Ground-state bootstrap of a soft mode with two components

On the whole of ℝ², with ħ = 1, H = ½(p_x² + p_y²) + V and
  V = 2(x² + y²) + (x² + y²)² − 3x²y² + 0.25(x² + y²)³ + (x + y).
Bound the ground energy E₀ on both sides.

Bounds, including derived ones, are rounded outwards (lower ones down, upper ones up). Widths, growth factors and percentages come from the printed numbers, and keep two significant digits.

Expanded, V = 0.25x⁶ + 0.75x⁴y² + 0.75x²y⁴ + 0.25y⁶ + x⁴ − x²y² + y⁴ + 2x² + 2y² + x + y. The ground state is invariant under (x, y) → (y, x). The partial derivatives of V are
  V_x = 1.5x⁵ + 3x³y² + 1.5xy⁴ + 4x³ − 2xy² + 4x + 1
  V_y = 1.5x⁴y + 3x²y³ + 1.5y⁵ − 2x²y + 4y³ + 4y + 1
Stationarity, ⟨[H, O]⟩ = 0, gives
  O = xp_x: ⟨p_x²⟩ = 1.5⟨x⁶⟩ + 3⟨x⁴y²⟩ + 1.5⟨x²y⁴⟩ + 4⟨x⁴⟩ − 2⟨x²y²⟩ + 4⟨x²⟩ + ⟨x⟩
  O = p_x: 1.5⟨x⁵⟩ + 3⟨x³y²⟩ + 1.5⟨xy⁴⟩ + 4⟨x³⟩ − 2⟨xy²⟩ + 4⟨x⟩ + 1 = 0
So E₀ = ⟨ε⟩, with ε = x⁶ + 3x⁴y² + 3x²y⁴ + y⁶ + 3x⁴ − 3x²y² + 3y⁴ + 4x² + 4y² + 1.5x + 1.5y.

Every state has ⟨O†O⟩ ≥ 0, and the ground state also has ⟨O†[H, O]⟩ ≥ 0, as O cannot lower its energy. For O = ∂_x + W, with a polynomial W, these are ⟨P⟩ ≥ 0 and ⟨N⟩ ≥ 0, where
  P = xV_x + W² − W_x, N = ½V_xx − 2WV_x + 0.5|∇W|², and likewise in the other variables.

From below:
  O = ∂_x + 0.4 + 2.3x − 0.07x² + 0.04xy − 0.03y² + 0.52x³ + 0.02x²y − 0.04xy²: P₁ = 1.7704x⁶ + 0.0208x⁵y + 2.9588x⁴y² − 0.0016x³y³ + 1.5016x²y⁴ − 0.0728x⁵ + 0.0388x⁴y − 0.024x³y² − 0.0044x²y³ + 0.0024xy⁴ + 6.3969x⁴ + 0.0864x³y − 2.1782x²y² − 0.0024xy³ + 0.0009y⁴ + 0.094x³ + 0.2x²y − 0.17xy² + 7.674x² − 0.008xy + 0.016y² + 2.98x − 0.04y − 2.14
  O = ∂_y + 0.4 + 2.3y − 0.03x² + 0.04xy − 0.07y² − 0.04x²y + 0.02xy² + 0.52y³: P₂ = 1.5016x⁴y² − 0.0016x³y³ + 2.9588x²y⁴ + 0.0208xy⁵ + 1.7704y⁶ + 0.0024x⁴y − 0.0044x³y² − 0.024x²y³ + 0.0388xy⁴ − 0.0728y⁵ + 0.0009x⁴ − 0.0024x³y − 2.1782x²y² + 0.0864xy³ + 6.3969y⁴ − 0.17x²y + 0.2xy² + 0.094y³ + 0.016x² − 0.008xy + 7.674y² − 0.04x + 2.98y − 2.14
  ε − 0.504P₁ − 0.504P₂ = 0.1077184x⁶ − 0.0104832x⁵y + 0.7519584x⁴y² + 0.0016128x³y³ + 0.7519584x²y⁴ − 0.0104832xy⁵ + 0.1077184y⁶ + 0.0366912x⁵ − 0.0207648x⁴y + 0.0143136x³y² + 0.0143136x²y³ − 0.0207648xy⁴ + 0.0366912y⁵ − 0.2244912x⁴ − 0.042336x³y − 0.8043744x²y² − 0.042336xy³ − 0.2244912y⁴ − 0.047376x³ − 0.01512x²y − 0.01512xy² − 0.047376y³ + 0.12424x² + 0.008064xy + 0.12424y² + 0.01824x + 0.01824y + 2.15712
This is 2.15 plus a sum of squares, whose exact Gram matrix has size 9.
Hence E₀ ≥ 2.15.

From above:
  O = ∂_x + 3x − 0.1y − 0.2x²y + 0.2y³: N₃ = 0.6x⁷y + 0.6x⁵y³ − 0.6x³y⁵ − 0.6xy⁷ − 9x⁶ + 1.9x⁵y − 18x⁴y² − 1.8x³y³ − 9x²y⁴ + 1.1xy⁵ − 20.23x⁴ + 2.4x³y + 16.46x²y² − 2xy³ + 0.93y⁴ + 0.4x²y − 0.4y³ − 17.98x² − 0.4xy − 1.06y² − 6x + 0.2y + 6.505
  O = ∂_y − 0.1x + 3y + 0.2x³ − 0.2xy²: N₄ = −0.6x⁷y − 0.6x⁵y³ + 0.6x³y⁵ + 0.6xy⁷ + 1.1x⁵y − 9x⁴y² − 1.8x³y³ − 18x²y⁴ + 1.9xy⁵ − 9y⁶ + 0.93x⁴ − 2x³y + 16.46x²y² + 2.4xy³ − 20.23y⁴ − 0.4x³ + 0.4xy² − 1.06x² − 0.4xy − 17.98y² + 0.2x − 6y + 6.505
  −ε − 0.2N₃ − 0.2N₄ + 0.07V_x + 0.07V_y = 0.8x⁶ − 0.6x⁵y + 2.4x⁴y² + 0.72x³y³ + 2.4x²y⁴ − 0.6xy⁵ + 0.8y⁶ + 0.105x⁵ + 0.105x⁴y + 0.21x³y² + 0.21x²y³ + 0.105xy⁴ + 0.105y⁵ + 0.86x⁴ − 0.08x³y − 3.584x²y² − 0.08xy³ + 0.86y⁴ + 0.36x³ − 0.22x²y − 0.22xy² + 0.36y³ − 0.192x² + 0.16xy − 0.192y² − 0.06x − 0.06y − 2.462
This is −2.63 plus a sum of squares, whose exact Gram matrix has size 9.
Hence E₀ ≤ 2.63.

Give weight 1 to x and y and weight 3 to each momentum. Both conditions, for all O up to a total weight, and stationarity, for products of two such O, form a semidefinite program in the moments. Its least and greatest ⟨H⟩ bound E₀, and its duals are checked exactly. The width between the bounds is relative to the zero-point energy, E₀ − min V ≈ 2.42.

constraints | free moments | lower | upper | width | seconds
⟨V⟩ with position moments only | 15 | −0.2460 | none | — | 0.02
weight 3, without ⟨O†[H, O]⟩ ≥ 0 | 14 | 2.158 | none | — | 0.03
weight 3 (12 operators) | 19 | 2.158 | 2.36 | 0.083 | 0.06
weight 4 (21 operators) | 34 | 2.1750 | 2.1818 | 0.0028 | 0.1
weight 5 (33 operators) | 52 | 2.178936 | 2.17916 | 9.3×10⁻⁵ | 0.3
weight 6 (51 operators) | 70 | 2.1790180 | 2.1790224 | 1.8×10⁻⁶ | 1
weight 7 (75 operators) | 97 | 2.17901959 | 2.17901961 | 8.3×10⁻⁹ | 4

Trial states give E₀ ≤ 2.17928 (Hartree product) and E₀ ≤ 2.17901960 (44 oscillator states a variable). The bootstrap's upper bound passes the first at weight 5.

With constraints left out at weight 4, each bound's distance from the opposite end of the best interval, [2.17901959, 2.17901960], grows by the factor in brackets:

restriction | lower | upper
momenta appear in no product | 2.163 (×4.0) | 2.34 (×58)
no O above weight 3 mixes variables | 2.162 (×4.2) | 2.240 (×22)
⟨O†O⟩ only without momenta | 1.01 (×290) | 2.50 (×120)
⟨O†[H, O]⟩ ≥ 0 only to weight 3, stationarity kept | 2.164 (×3.7) | 2.1821 (×1.1)
⟨O†O⟩ only to weight 3 | 2.158 (×5.2) | 2.35 (×61)

The same constraints bound other means. The further columns are uncertified.

mean of | certified at weight 4 | a loose optimum at weight 3, without ⟨O†[H, O]⟩ ≥ 0 | Hartree product state
x | [−0.1452, −0.1434] | −0.15 | −0.14
x² | [0.2068, 0.2091] | 0.21 | 0.21
xy | [0.0197, 0.0212] | 0.021 | 0.021
x⁴ | [0.1186, 0.1235] | 0.13 | 0.12
p_x² | [1.3452, 1.3515] | 1.33 | 1.35

The covariance of x and y is in [−0.0014, 0.0007], which leaves its sign open. O = x − y + 0.06x² − 0.06y² − 0.03x³ − 0.03x²y + 0.03xy² + 0.03y³ has zero mean, ⟨O[H, O]⟩ ≤ 0.9443 and ⟨O²⟩ ≥ 0.3527, so E₁ − E₀ ≤ 2.678 (diagonalization gives 2.650). A Gaussian with variances 0.18 and 0.18, centred at (−0.14, −0.14), gives E₀ ≤ 2.1991, above the best upper bound by 0.83% of the zero-point energy.